Building Bazley's bound for ¹Σ⁺, ³Σ⁺ and ³Π in FBe¹¹⁺ at R = 0.5 bohr

Two electrons move in the continuum around fixed nuclei: F and Be are a distance R apart, where R = 0.5. In atomic units Ĥ = h₁ + h₂ + 1/r₁₂, with h = −∇²/2 − 9/r_F − 4/r_Be. Energies omit the nuclear repulsion, 36/0.5 = 72. The point group is C∞v, of whose rotations about the z axis only multiples of 45° are used to sort the states. In each of the sectors ¹Σ⁺ (totally symmetric), ³Σ⁺ and ³Π (transforming like x), the levels are E₀ ≤ E₁ ≤ …, with each multiplet counted once. Which configurations carry the lower bound on E₀?

Bounds are rounded outwards (lower ones down, upper ones up). Gaps and percentages come from the printed numbers.

The states of h below −6.8 are counted by the eigenvalues above 1 of its Birman–Schwinger kernel. Expanding that in 1300 Sturmians, with a bound on the rest, shows that eigenvalue number 15 is at most 0.94, so there are only 14: 6×σ + 3×π + δ. Gaussian orbitals |i⟩ approximate those, and 7×σ + 3×π + δ more, marked °, allow for correlation. Bounds on their residuals prove h ≥ Σ eᵢ|i⟩⟨i| − 6.8(1 − P), where P projects on all 29. These are the main ones used below, with their radius about the centre of charge, their mean inverse distance from each kind of centre (which shows where they sit) and their e:

orbital | √⟨r²⟩ | ⟨1/r_F⟩ | ⟨1/r_Be⟩ | e
1σ | 0.240 | 8.94 | 2.07 | −48.620
2σ | 0.434 | 2.54 | 4.67 | −24.049
1π | 0.534 | 2.46 | 1.81 | −16.753
3σ | 0.696 | 2.43 | 1.26 | −14.901
4σ | 0.73 | 1.88 | 2.10 | −10.932
5σ | 1.0 | 1.26 | 1.63 | −9.820
2π | 0.86 | 1.45 | 1.53 | −9.606
3π | 1.2 | 1.20 | 0.99 | −8.049
6σ | 1.4 | 1.16 | 0.77 | −7.329
7σ° | 0.90 | 1.75 | 1.93 | −5.214
8σ° | 0.90 | 1.90 | 3.69 | −3.708
4π° | 0.89 | 2.35 | 1.29 | −3.382
5π° | 0.81 | 1.94 | 2.64 | −2.298
9σ° | 1.1 | 2.06 | 1.47 | −2.225
6π° | 0.40 | 5.47 | 2.15 | 12.181
11σ° | 0.43 | 4.32 | 5.15 | 15.129
13σ° | 0.36 | 13.97 | 1.96 | 33.629

Without repulsion a configuration has its bare energy, the sum of its e. A state with an electron outside P is only known to lie above −48.620 − 6.8 = −55.420, a ceiling on every bound from these orbitals. Bazley's projection restores part of the repulsion: by Cauchy–Schwarz, 1/r₁₂ is at least the operator that is (Q r₁₂ Q)⁻¹ on a set Q of configurations and 0 elsewhere, so that replacement lowers every level. A bound is set either by an eigenvalue of the matrix inside Q or by something left outside. Q starts from the lowest configuration. Each later step adds the lowest one outside if that holds the bound down, and otherwise the one that gains most at that step. The first few give a certificate: with their bare energies D on a diagonal and a rounded matrix M ≥ Q r₁₂ Q, completing squares in D + M⁻¹ − x leaves as many negative ones as there are eigenvalues below x. That is done with the exact M⁻¹ and shown rounded, without terms under 0.0005, and rounding M and x can leave it a little below the table's row for the same configurations. The conclusions use each table's last row, and not these short certificates.

¹Σ⁺ has 13·14/2 (σ⊗σ) + 6·7/2 (π⊗π) + 2·3/2 (δ⊗δ) = 115 configurations. From above, 128 correlated Gaussians give −91.8134, which leaves 5.4266 to recover from bare (1σ)².

added to Q | its bare energy | bound set by | E₀ ≥ | recovered
(1σ)² | −48.620 − 48.620 = −97.240 | Q's matrix | −93.165 | 75.1%
1σ 3σ | −48.620 − 14.901 = −63.521 | Q's matrix | −93.069 | 76.9%
1σ 13σ° | −48.620 + 33.629 = −14.991 | Q's matrix | −92.968 | 78.7%
1σ 2σ | −48.620 − 24.049 = −72.669 | Q's matrix | −92.887 | 80.2%
1σ 9σ° | −48.620 − 2.225 = −50.845 | Q's matrix | −92.826 | 81.3%
1σ 6σ | −48.620 − 7.329 = −55.949 | Q's matrix | −92.738 | 83.0%
1σ 8σ° | −48.620 − 3.708 = −52.328 | Q's matrix | −92.707 | 83.5%
all 115 |  | Q's matrix | −92.227 | 92.4%

For the first three, with x = −92.981:

rows of M | rows of M⁻¹, to four decimals | diagonal of D + M⁻¹ − x
0.246  −0.060  −0.037 | 4.2714  0.4656  0.6167 | 0.0124
−0.060  0.606  −0.042 | 0.4656  1.7178  0.3103 | 31.1778
−0.037  −0.042  0.288 | 0.6167  0.3103  3.5967 | 81.5867

The quadratic form is about 81.587(v₃ + 0.008v₁ + 0.004v₂)² + 31.177(v₂ + 0.015v₁)² + 0.0008v₁². Outside Q nothing is below 1σ 2σ at −72.669, so E₀ ≥ −92.981, against the table's −92.968.

³Σ⁺ has 13·12/2 (σ⊗σ) + 6·5/2 (π⊗π) + 2·1/2 (δ⊗δ) = 94 configurations. From above, 256 correlated Gaussians give −70.5844, which leaves 2.0846 to recover from bare 1σ 2σ.

added to Q | its bare energy | bound set by | E₀ ≥ | recovered
1σ 2σ | −48.620 − 24.049 = −72.669 | Q's matrix | −70.833 | 88.1%
1σ 5σ | −48.620 − 9.820 = −58.440 | Q's matrix | −70.805 | 89.4%
1σ 4σ | −48.620 − 10.932 = −59.552 | Q's matrix | −70.784 | 90.4%
1σ 7σ° | −48.620 − 5.214 = −53.834 | Q's matrix | −70.758 | 91.7%
1σ 11σ° | −48.620 + 15.129 = −33.491 | Q's matrix | −70.742 | 92.4%
1σ 8σ° | −48.620 − 3.708 = −52.328 | Q's matrix | −70.723 | 93.4%
2σ 3σ | −24.049 − 14.901 = −38.950 | Q's matrix | −70.710 | 94.0%
all 94 |  | Q's matrix | −70.610 | 98.8%

For the first three, with x = −70.79:

rows of M | rows of M⁻¹, to four decimals | diagonal of D + M⁻¹ − x
0.546  −0.095  −0.076 | 1.8846  0.1615  0.1800 | 0.0056
−0.095  1.032  0.069 | 0.1615  0.9890  −0.0762 | 13.3390
−0.076  0.069  0.734 | 0.1800  −0.0762  1.3882 | 12.6262

The quadratic form is about 13.339(v₂ + 0.012v₁ − 0.006v₃)² + 12.626(v₃ + 0.014v₁)² + 0.0011v₁². Outside Q nothing is below 1σ 3σ at −63.521, so E₀ ≥ −70.79, against the table's −70.784.

³Π has 13·6 (σ⊗π) + 6·2 (π⊗δ) = 90 configurations. From above, 256 correlated Gaussians give −63.2300, which leaves 2.1430 to recover from bare 1σ 1π.

added to Q | its bare energy | bound set by | E₀ ≥ | recovered
1σ 1π | −48.620 − 16.753 = −65.373 | Q's matrix | −63.535 | 85.8%
1σ 3π | −48.620 − 8.049 = −56.669 | Q's matrix | −63.482 | 88.2%
1σ 4π° | −48.620 − 3.382 = −52.002 | Q's matrix | −63.443 | 90.1%
1σ 2π | −48.620 − 9.606 = −58.226 | Q's matrix | −63.413 | 91.5%
1σ 6π° | −48.620 + 12.181 = −36.439 | Q's matrix | −63.390 | 92.5%
1σ 5π° | −48.620 − 2.298 = −50.918 | Q's matrix | −63.374 | 93.3%
1π 3σ | −16.753 − 14.901 = −31.654 | Q's matrix | −63.360 | 93.9%
all 90 |  | Q's matrix | −63.261 | 98.6%

For the first three, with x = −63.448:

rows of M | rows of M⁻¹, to four decimals | diagonal of D + M⁻¹ − x
0.545  −0.140  −0.067 | 1.9416  0.2924  0.2573 | 0.0166
−0.140  1.126  −0.223 | 0.2924  0.9870  0.3158 | 7.7660
−0.067  −0.223  0.759 | 0.2573  0.3158  1.4330 | 12.8790

The quadratic form is about 12.879(v₃ + 0.020v₁ + 0.025v₂)² + 7.758(v₂ + 0.037v₁)² + 0.0009v₁². Outside Q nothing is below 1σ 2π at −58.226, so E₀ ≥ −63.448, against the table's −63.443.

Taking out of the full Q every configuration with an orbital of one symmetry lowers the bounds by:

orbitals | ¹Σ⁺ | ³Σ⁺ | ³Π
σ | 5.013 (to bare (1σ)²) | 2.059 (to bare 1σ 2σ) | 2.112 (to bare 1σ 1π)
π | 0.148 | 0.018 | 2.112 (to bare 1σ 1π)
δ | 0.002 | under 0.001 | 0.023

The full bounds took 11 s. In the vector that attains each (uncertified), the slack comes from the projected repulsion and from replacing h by e. Those two parts reach from the unrounded bound up to that vector's own true energy, and so need not add up to the gap to the Gaussians' upper bound. That gap is also given relative to the ionization energy (the ion's ground energy, from a separate trial function, less this level's upper bound: −48.617 + 91.813 = 43.196 for ¹Σ⁺, −48.617 + 70.584 = 21.967 for ³Σ⁺, −48.617 + 63.230 = 14.613 for ³Π).

sector | leading weights | true − projected repulsion | ⟨h₁ + h₂⟩ − bare | gap
¹Σ⁺ | (1σ)² 0.997, 1σ 2σ 0.00092, 1σ 3σ 0.00066 | 5.3350 − 4.9165 = 0.4185 | 0.0134 | 0.4136 (0.96%)
³Σ⁺ | 1σ 2σ 0.998, 1σ 4σ 0.00047, 1σ 5σ 0.00039 | 2.0493 − 2.0339 = 0.0154 | 0.0131 | 0.0256 (0.12%)
³Π | 1σ 1π 0.995, 1σ 3π 0.0025, 1σ 2π 0.0012 | 2.0863 − 2.0604 = 0.0259 | 0.0096 | 0.0310 (0.21%)